14 + 7 unequal charges on the sphere S² with the logarithmic repulsion −ln r

21 classical particles lie on the unit sphere in ℝ³: 14 of kind A with charge q = 1 and 7 of kind B with charge q = 3. A pair at chord distance r has the energy qq′ times −ln r. Enclose the lowest total energy E₀.

Bounds are rounded outwards (lower ones down, upper ones up). Unless stated otherwise, gaps come from the printed bounds, and shares of the gap are rounded so that they add up.

With t = x·y = 1 − r²/2, two unit charges have f(t) = −½ ln(2 − 2t). The zonal polynomials of S² are P₁ = t, P₂ = (3t² − 1)/2, P₃ = (5t³ − 3t)/2, P₄ = (35t⁴ − 30t² + 3)/8, … By the addition theorem, Σ_ij z_i z_j P_k(t_ij) ≥ 0 for any weights z.

First take z = q. Then any h = Σ c_k P_k ≤ f with c₁, c₂, … ≥ 0 gives E₀ ≥ [1225c₀ − 77h(1)]/2, as Σq = 35 and Σq² = 77. That is the Delsarte–Yudin problem for M = 175/11 ≈ 15.909 equal particles. If their low multipoles vanished, a particle's partners would have Σ t^j = M⟨t^j⟩ − 1, with the uniform average ⟨t^j⟩, that is −1, 4.303, −1, 2.1818, −1, 1.2727, … The best h of degree m touches f at the nodes t of their Gauss or Radau rule, with weights w, and proves 38.5 Σ w f. The table uses the unrounded t and w.
m | t (w) | f(t) | lower bound
1 | −0.067 (14.91) | −0.3790 | −217.6
2 | −1 (3.67), 0.237 (11.24) | −0.6931, −0.2110 | −189.3
3 | −0.617 (7.22), 0.449 (7.69) | −0.5869, −0.04827 | −177.41
4 | −1 (1.54), −0.375 (7.24), 0.533 (6.12) | −0.6931, −0.5059, 0.03416 | −174.26
5 | −0.824 (3.49), −0.184 (6.17), 0.573 (5.25) | −0.6470, −0.4310, 0.07938 | −173.28

A single h touches f at the same t for all pairs, whatever their charges. Instead give pairs of the kinds a and b their own h_ab = c_ab + Σ G_k[a, b] P_k ≤ f. If the matrices G_k are positive semidefinite, each multipole term T_k = ½ Σ_ij q_i q_j G_k[a_i, a_j] P_k(t_ij) is nonnegative, and E is a constant plus Σ_pairs qq′(f − h_ab) + Σ T_k. A certificate of degree 4, checked in interval arithmetic, is
h_AA = −0.23007 + 0.669 P₁ + 0.2917 P₂ + 0.1438 P₃ + 0.058 P₄
h_AB = −0.23426 + 0.6415 P₁ + 0.2565 P₂ + 0.1049 P₃ + 0.031 P₄
h_BB = −0.24265 + 0.6152 P₁ + 0.2256 P₂ + 0.0775 P₃ + 0.0166 P₄
The G_k pass an exact positivity test, with determinants 4.7×10⁻⁵, 1.5×10⁻⁵, 0.00014, 1.8×10⁻⁶. The constant is qq′c_ab for each pair, less ½q² Σ_k G_k[a, a] for each particle:
E₀ ≥ 91 × (−0.23007) + 294 × (−0.23426) + 189 × (−0.24265) − 7 × 1.1625 − 31.5 × 0.9349 = −173.25651.

Semidefinite programs give the best certificates. The middle columns are the dual optimum's nearest shell with at least 0.05 partners, as t (partners), and are uncertified.
degree | A around A | A around B | B around B | lower bound | seconds
1 | 0.007 (13) | −0.055 (14) | −0.121 (6) | −217.4 | 0.04
2 | 0.341 (10.56) | 0.253 (9.97) | 0.156 (4.78) | −188.9 | 0.07
4 | 0.685 (6.24) | 0.544 (4.76) | 0.391 (3.27) | −173.24 | 0.1
6 | 0.786 (3.7) | 0.593 (4.48) | 0.387 (3.03) | −171.502 | 0.2
8 | 0.799 (2.69) | 0.624 (4.65) | 0.407 (2.26) | −171.152 | 0.2
13 | 0.801 (2.54) | 0.63 (4.61) | 0.42 (2.02) | −171.0934 | 0.4
22 | 0.801 (2.55) | 0.63 (4.6) | 0.42 (2.04) | −171.0934 | 0.8

The best of 800 numerical descents (point group C1) has its nearest pairs in these ranges (up to four in a row).
pairs | t (partners) | energy of all such pairs
A around A | 0.84 to 0.75 (3.14), 0.49 to 0.14 (3), 0.05 (0.14), −0.05 to −0.32 (2.71) | −18.3461
A around B | 0.67 to 0.57 (3.71), 0.24 to −0.04 (3.71), −0.14 to −0.23 (0.86), −0.3 to −0.46 (2.86) | −87.8561
B around B | 0.45 to 0.4 (2.57), −0.17 to −0.19 (1.14), −0.56 to −0.65 (1.71), −0.93 to −0.95 (0.57) | −64.8440
So −171.0934 ≤ E₀ ≤ −171.0462. Relative to the correlation energy (the 60.18 saved over random positions), the gap is 3.7% with a single h of degree 5, and with matrices 77% at degree 1, 30% at 2, 3.6% at 4, 0.76% at 6, 0.18% at 8, 0.078% at 13 and 0.078% at 22.

From unrounded values, the last gap comes from f − h on AB pairs (28%), f − h on AA pairs (25%), T₇ (9%), T₉ (7%) and other terms, each no larger (31% in all). In the degree-22 certificate, the top eigenvectors of G₁, G₂, …, times the charges, weight a B 2.82, 2.48, 2, 1.39, 0.69, −0.05, −0.79 times as much as an A, against the charge ratio 3.